One electron on the bare nuclei of C₄H₉N (SMILES NC1CCC1)

The 14 nuclei of C₄H₉N are fixed by this idealized Z-matrix, in bohr and degrees:
N1
C2 N1 2.75
C3 C2 2.9 N1 109
C4 C3 2.9 C2 87 N1 −135
C5 C4 2.9 C3 87 C2 25
H6 N1 1.95 C2 114 C3 −70
H7 N1 1.95 C2 114 C3 165
H8 C2 2.05 N1 116 H6 60
H9 C3 2.05 C2 116 N1 110
H10 C3 2.05 C2 116 N1 −20
H11 C4 2.05 C3 114 C2 −90
H12 C4 2.05 C3 116 C2 145
H13 C5 2.05 C2 116 N1 20
H14 C5 2.05 C2 116 N1 −110
One nonrelativistic electron in ℝ³ has H = −½Δ − Σ Zᵢ/rᵢ in atomic units. We enclose the deepest levels of this ion, C₄H₉N³⁹⁺.

Bounds are rounded outwards (lower ones down, upper ones up). Percentages come from the printed numbers.

Near a nucleus Z, the other 13 attract by Φ + U₁ + U₂ + …, where the multipole Uₗ has the angular mean square (Mₗrˡ)²/(2l+1), so M₁ is the field. Its 1s level should be near e = −Z²/2 − Φ. Distances are shown rounded, but all sums use them unrounded.
N1: Φ = 6/2.75 + 2×6/4.60 + 6/6.25 + 2×1/1.95 + 1/4.09 + 2×1/5.96 + 2×1/4.82 + 1/7.60 + 1/7.70 ≈ 8.031, so e ≈ −32.531. The fields, 0.79 from C2, 0.28 from C3, 0.28 from C5, 0.26 from H6 and 9 more, combine to M₁ = 1.35; M₂ = 0.370 and M₃ = 0.196.
C2: Φ = 7/2.75 + 6/2.9 + 6/3.99 + 6/2.88 + 2×1/3.97 + 1/2.05 + 2×1/4.22 + 1/4.97 + 1/5.82 + 2×1/4.21 ≈ 10.513, so e ≈ −28.513. The fields, 0.93 from N1, 0.72 from C5, 0.71 from C3, 0.38 from C4 and 9 more, combine to M₁ = 1.11; M₂ = 0.286 and M₃ = 0.260.
C3: Φ = 7/4.60 + 2×6/2.9 + 6/3.99 + 1/5.24 + 1/6.35 + 1/4.17 + 2×1/2.05 + 1/4.18 + 1/4.22 + 1/4.99 + 1/5.77 ≈ 9.576, so e ≈ −27.576. The fields, 0.71 from C2, 0.71 from C4, 0.38 from C5, 0.33 from N1 and 9 more, combine to M₁ = 1.44; M₂ = 0.247 and M₃ = 0.204.
C4: Φ = 7/6.25 + 6/3.99 + 2×6/2.9 + 1/7.50 + 1/7.52 + 1/5.04 + 2×1/4.17 + 2×1/2.05 + 1/4.15 + 1/4.18 ≈ 9.160, so e ≈ −27.160. The fields, 0.71 from C3, 0.71 from C5, 0.38 from C2, 0.24 from H11 and 9 more, combine to M₁ = 1.48; M₂ = 0.280 and M₃ = 0.200.
C5: Φ = 7/4.60 + 6/2.88 + 6/3.99 + 6/2.9 + 1/6.34 + 1/5.27 + 1/4.24 + 1/5.77 + 1/5.01 + 1/4.18 + 1/4.27 + 2×1/2.05 ≈ 9.579, so e ≈ −27.579. The fields, 0.72 from C2, 0.71 from C4, 0.38 from C3, 0.33 from N1 and 9 more, combine to M₁ = 1.45; M₂ = 0.249 and M₃ = 0.206.

Cutting space into disjoint balls and their exterior, with Neumann conditions, lowers every level. For a nucleus alone in a ball of radius d, the slopes of hydrogen's regular s and p solutions at Zd give floors, in units of Z²: N (d = 0.8) has its first two levels above −0.503×49 and −0.181×49; C (d = 0.9) has its first two levels above −0.504×36 and −0.183×36; H (d = 0.6) has no level under −2.557. In C2's ball the others attract by at most Σ Z/(distance − 0.9) ≈ 7/1.85 + 6/2 + 6/3.09 + 6/1.98 + 2×1/3.07 + 1/1.15 + 2×1/3.32 + 1/4.07 + 1/4.92 + 2×1/3.31, which rounds up to 15.0. The exterior's potential is harmonic, so it is lowest on some ball's surface. For each ball, here are that attraction, the floors under its first two levels, and the floor under the potential on its surface.
ball | others | first | second | surface
N1 | 10.6 | −35.3 | −19.5 | −19.4
C2 | 15.0 | −33.2 | −21.6 | −21.7
C3, C5 | 13.4 | −31.6 | −20.0 | −20.1
C4 | 12.8 | −31.0 | −19.4 | −19.5
H8 (the worst H) | 12.6 | −15.2 | – | −14.3
So at most 5 levels lie under ρ = −21.7, set by C2's surface, and the ground energy is at least −35.3, against −800 for the united atom.

With that count, Temple's lower bound lies about σ²/(−21.7 − e) under the energy of a trial function with variance σ². A plain 1s has σ² ≈ M₁²/Z² + 9M₂²/2Z⁴ + 45M₃²/Z⁶. The factor 1 + Σ Uₗ(1/(lZ²) + r/((l+1)Z)), over l ≤ L, cancels those multipoles and gains about 9M₁²/4Z⁴ + 15M₂²/2Z⁶ + 525M₃²/8Z⁸.
N1: σ² ≈ 1.35²/49 + 0.370²/534 + 0.196²/2614 ≈ 0.037, and with every remainder bounded it is at most 0.038, costing 0.038/10.8 = 0.0035. Polarizing gains 0.0017 + 8.7×10⁻⁶ + 4.4×10⁻⁷, and leaves σ² ≤ 0.00040, 4.7×10⁻⁵, 2.8×10⁻⁵ for L = 1, 2, 3.
C2: σ² ≈ 1.11²/36 + 0.286²/288 + 0.260²/1037 ≈ 0.035, and with every remainder bounded it is at most 0.035, costing 0.035/6.81 = 0.0051. Polarizing gains 0.0021 + 1.3×10⁻⁵ + 2.6×10⁻⁶, and leaves σ² ≤ 0.00041, 0.00013, 4.7×10⁻⁵ for L = 1, 2, 3.
C3: σ² ≈ 1.44²/36 + 0.247²/288 + 0.204²/1037 ≈ 0.058, and with every remainder bounded it is at most 0.059, costing 0.059/5.88 = 0.010. Polarizing gains 0.0036 + 9.8×10⁻⁶ + 1.6×10⁻⁶, and leaves σ² ≤ 0.00056, 0.00017, 0.00013 for L = 1, 2, 3.
C4: σ² ≈ 1.48²/36 + 0.280²/288 + 0.200²/1037 ≈ 0.061, and with every remainder bounded it is at most 0.062, costing 0.062/5.46 = 0.011. Polarizing gains 0.0038 + 1.3×10⁻⁵ + 1.6×10⁻⁶, and leaves σ² ≤ 0.00068, 0.00018, 0.00014 for L = 1, 2, 3.
C5: σ² ≈ 1.45²/36 + 0.249²/288 + 0.206²/1037 ≈ 0.059, and with every remainder bounded it is at most 0.059, costing 0.059/5.88 = 0.010. Polarizing gains 0.0037 + 1.0×10⁻⁵ + 1.7×10⁻⁶, and leaves σ² ≤ 0.00057, 0.00018, 0.00013 for L = 1, 2, 3.

Lehmann's method treats the 5 functions together: if (H−λ)(H−ρ) is negative on the span of m of them, m levels lie between λ and ρ. Terms between sites are bounded by Cauchy–Schwarz. This and Ritz's upper bounds take 0.7 s of interval arithmetic. The table has each level's enclosure without polarization, its widths before rounding as L grows, and the best enclosure.
level | near | L=0 | widths at L=1, 2, 3 | best | width/Φ
1 | N1 | [−32.5349, −32.5313] | 4×10⁻⁵, 4×10⁻⁶, 2×10⁻⁶ | [−32.533049, −32.533046] | 4×10⁻⁵%
2 | C2 | [−28.5177, −28.5125] | 6×10⁻⁵, 2×10⁻⁵, 7×10⁻⁶ | [−28.514695, −28.514687] | 8×10⁻⁵%
3 | C5 | [−27.589, −27.578] | 0.0001, 3×10⁻⁵, 2×10⁻⁵ | [−27.58241, −27.58238] | 0.0003%
4 | C3 | [−27.5856, −27.5755] | 9×10⁻⁵, 3×10⁻⁵, 2×10⁻⁵ | [−27.57926, −27.57923] | 0.0003%
5 | C4 | [−27.172, −27.160] | 0.0001, 3×10⁻⁵, 2×10⁻⁵ | [−27.16432, −27.16429] | 0.0003%

Only the rounding of the Z-matrix makes Φ differ within {C3, C5}, which symmetry would make equivalent. The C levels spread over at least 1.35, from C2 up to C4. To more digits C4's e is in [−27.1604576, −27.1604575], so level 5 lies between 0.00383 and 0.00387 below it. The balls' −35.3 was 8.5% too low.